Mean inverse distances in the exact ground state of masses 3/2, 1 and ∞ and charges −3/2, −1 and 6

In the 3D continuum (ħ = 1), three particles with masses 3/2, 1 and ∞ and charges −3/2, −1 and 6 have
H = p₁²/3 + p₂²/2 + 3/(2r₁₂) − 9/r₁₃ − 6/r₂₃.
E is the bottom of the spectrum, with particle 3 fixed. Bound ⟨1/r₁₂⟩ and ⟨1/r₂₃⟩ in the ground state.

Final and intermediate bounds are rounded outwards (lower ones down, upper ones up), with their coefficients rounded in the safe direction and ⟨r₁₂⟩ up. Percentages come from the printed numbers.

1. A trial state. Any state's mean energy bounds E from above. Put r₁₂ = x + y, r₁₃ = x + z, r₂₃ = y + z, with volume r₁₂r₁₃r₂₃ dx dy dz. For the weight exp(−αx − βy − γz), let Π = αβγ. In units of 1/Π³, the overlap (the integral of 1) is 2(α + β + γ)(αβ + αγ + βγ) − 4Π, and the integral of 1/r₁₂ is 2α²β² + (α + β + γ)Π. By parts, ψ = e^(−F) has ⟨p²⟩ = ⟨∇²F⟩/2. Take ψ = exp(−4r₁₃ − 3r₂₃/2).
ψ² has (α, β, γ) = (8, 3, 11), Π = 264 and overlap 2·22·145 − 4·264 = 5324. 1/r₁₂ gives 2·24² + 5808 = 6960, 1/r₁₃ gives 2·88² + 5808 = 21296 and 1/r₂₃ gives 2·33² + 5808 = 7986.
Then p₁² gives 4·21296 = 85184 and p₂² gives (3/2)·7986 = 11979. The kinetic energy is (1/3)·85184 + (1/2)·11979 = 206305/6 and the net attraction is −(3/2)·6960 + 9·21296 + 6·7986 = 229140.
Multiplying the exponents by λ gives ⟨H⟩ ≤ 6.45834λ² − 43.0390λ. At λ ≈ 3.332, E ≤ −43.0390²/(4·6.45834) ≤ −71.704. That's below the threshold −243/4, so a ground state exists.

2. Bazley's bound. Without 3/(2r₁₂) the ground state is exp(−27r₁₃/2 − 6r₂₃), at −243/4 − 18 = −315/4, and the next level is 27/2 higher. The bare ground state has ⟨r₁₂⟩ = 3/27 + 3/12 − (3·(27/2)² + 7·(27/2)·6 + 3·6²)/(2·(39/2)³) ≤ 0.2788, so by Cauchy–Schwarz 3/(2r₁₂) is at least (3/2)/0.2788 times its projector. That lifts this one state and leaves the next level where it is.
E ≥ −315/4 + min((3/2)/0.2788, 27/2) ≥ −73.370.

3. Varying the repulsion. The ground state is a trial state for H + s/r₁₂, so a lower bound L on that gives s⟨1/r₁₂⟩ ≥ L + 71.704.
s = −1.5: L = −315/4 = −78.75, so ⟨1/r₁₂⟩ ≤ 4.70.
s = −0.75: L = −315/4 + min((3/4)/0.2788, 27/2) ≥ −76.060, so ⟨1/r₁₂⟩ ≤ 5.81.
s = 1.1: L = −315/4 + min(2.6/0.2788, 27/2) ≥ −69.425, so ⟨1/r₁₂⟩ ≥ 2.07.
s = 2.2: L = −315/4 + min(3.7/0.2788, 27/2) ≥ −65.479, so ⟨1/r₁₂⟩ ≥ 2.82.
s = 4.1: L = −315/4 + min(5.6/0.2788, 27/2) = −65.25, so ⟨1/r₁₂⟩ ≥ 1.57.

4. Varying particle 2's attraction. The same works for H + s/r₂₃. For 1s exponents a and b, ⟨r₁₂⟩ = 3/(2a) + 3/(2b) − (3a² + 7ab + 3b²)/(2(a + b)³).
s = −4: the exponent becomes 10 and ⟨r₁₂⟩ ≤ 0.1921; L = −243/4 − 10²/2 + min((3/2)/0.1921, 37.5) ≥ −102.942, so ⟨1/r₂₃⟩ ≤ 7.81.
s = −2: the exponent becomes 8 and ⟨r₁₂⟩ ≤ 0.2235; L = −243/4 − 8²/2 + min((3/2)/0.2235, 24) ≥ −86.039, so ⟨1/r₂₃⟩ ≤ 7.17.
s = 2: the exponent becomes 4 and ⟨r₁₂⟩ ≤ 0.3954; L = −243/4 − 4²/2 + min((3/2)/0.3954, 6) ≥ −64.957, so ⟨1/r₂₃⟩ ≥ 3.37.

5. The virial theorem. The kinetic energy is T = −E ≥ 71.704, and dilating the bare bound −315/4 limits the attraction to 2√((315/4)T). The repulsion is the attraction less 2T, and that limit falls for T > 315/16, so ⟨1/r₁₂⟩ ≤ 2(√((315/4)·71.704) − 71.704)/(3/2) ≤ 4.59.

Result: 2.82 ≤ ⟨1/r₁₂⟩ ≤ 4.59 and 3.37 ≤ ⟨1/r₂₃⟩ ≤ 7.17. The trial state has 4.36 and 5.00, and the widths are 40.6% and 76.0% of those, against 2.3% for the energy. A large basis gives 4.23 and 4.97 (uncertified).

Second case. Three particles with masses 3/2, 1 and ∞ and charges −2, −1 and 6 have
H = p₁²/3 + p₂²/2 + 2/r₁₂ − 12/r₁₃ − 6/r₂₃.

1. A trial state. Take ψ = exp(−2r₁₃ − r₂₃/2).
ψ² has (α, β, γ) = (4, 1, 5), Π = 20 and overlap 2·10·29 − 4·20 = 500. 1/r₁₂ gives 2·4² + 200 = 232, 1/r₁₃ gives 2·20² + 200 = 1000 and 1/r₂₃ gives 2·5² + 200 = 250.
Then p₁² gives 2·1000 = 2000 and p₂² gives (1/2)·250 = 125. The kinetic energy is (1/3)·2000 + (1/2)·125 = 4375/6 and the net attraction is −2·232 + 12·1000 + 6·250 = 13036.
Multiplying the exponents by λ gives ⟨H⟩ ≤ 1.45834λ² − 26.072λ. At λ ≈ 8.939, E ≤ −26.072²/(4·1.45834) ≤ −116.52. That's below the threshold −108, so a ground state exists.

2. Bazley's bound. Without 2/r₁₂ the ground state is exp(−18r₁₃ − 6r₂₃), at −108 − 18 = −126, and the next level is 27/2 higher. The bare ground state has ⟨r₁₂⟩ = 3/36 + 3/12 − (3·18² + 7·18·6 + 3·6²)/(2·24³) = 205/768, so by Cauchy–Schwarz 2/r₁₂ is at least 2/(205/768) times its projector.
E ≥ −126 + min(2/(205/768), 27/2) = −24294/205 ≥ −118.51.

3. Varying the repulsion. The ground state is a trial state for H + s/r₁₂, so a lower bound L on that gives s⟨1/r₁₂⟩ ≥ L + 116.52.
s = −2: L = −126, so ⟨1/r₁₂⟩ ≤ 4.74.
s = −1: L = −126 + min(1/0.2670, 27/2) ≥ −122.26, so ⟨1/r₁₂⟩ ≤ 5.74.
s = 0.8: L = −126 + min(2.8/0.2670, 27/2) ≥ −115.52, so ⟨1/r₁₂⟩ ≥ 1.25.
s = 1.6: L = −126 + min(3.6/0.2670, 27/2) ≥ −112.52, so ⟨1/r₁₂⟩ ≥ 2.5.
s = 3.4: L = −126 + min(5.4/0.2670, 27/2) = −112.5, so ⟨1/r₁₂⟩ ≥ 1.18.

4. Varying particle 2's attraction. The same works for H + s/r₂₃.
s = −4: the exponent becomes 10 and ⟨r₁₂⟩ ≤ 0.1757; L = −108 − 10²/2 + min(2/0.1757, 37.5) ≥ −146.62, so ⟨1/r₂₃⟩ ≤ 7.53.
s = −2: the exponent becomes 8 and ⟨r₁₂⟩ ≤ 0.2091; L = −108 − 8²/2 + min(2/0.2091, 24) ≥ −130.44, so ⟨1/r₂₃⟩ ≤ 6.96.
s = 2: the exponent becomes 4 and ⟨r₁₂⟩ ≤ 0.3868; L = −108 − 4²/2 + min(2/0.3868, 6) ≥ −110.83, so ⟨1/r₂₃⟩ ≥ 2.84.

5. The virial theorem. The kinetic energy is T = −E ≥ 116.52, and dilating the bare bound −126 limits the attraction to 2√(126T). The repulsion is the attraction less 2T, and that limit falls for T > 63/2, so ⟨1/r₁₂⟩ ≤ 2(√(126·116.52) − 116.52)/2 ≤ 4.65.

Result: 2.5 ≤ ⟨1/r₁₂⟩ ≤ 4.65 and 2.84 ≤ ⟨1/r₂₃⟩ ≤ 6.96. The trial state has 4.15 and 4.47, and the widths are 51.8% and 92.2% of those, against 1.7% for the energy. A large basis gives 4.00 and 4.38 (uncertified).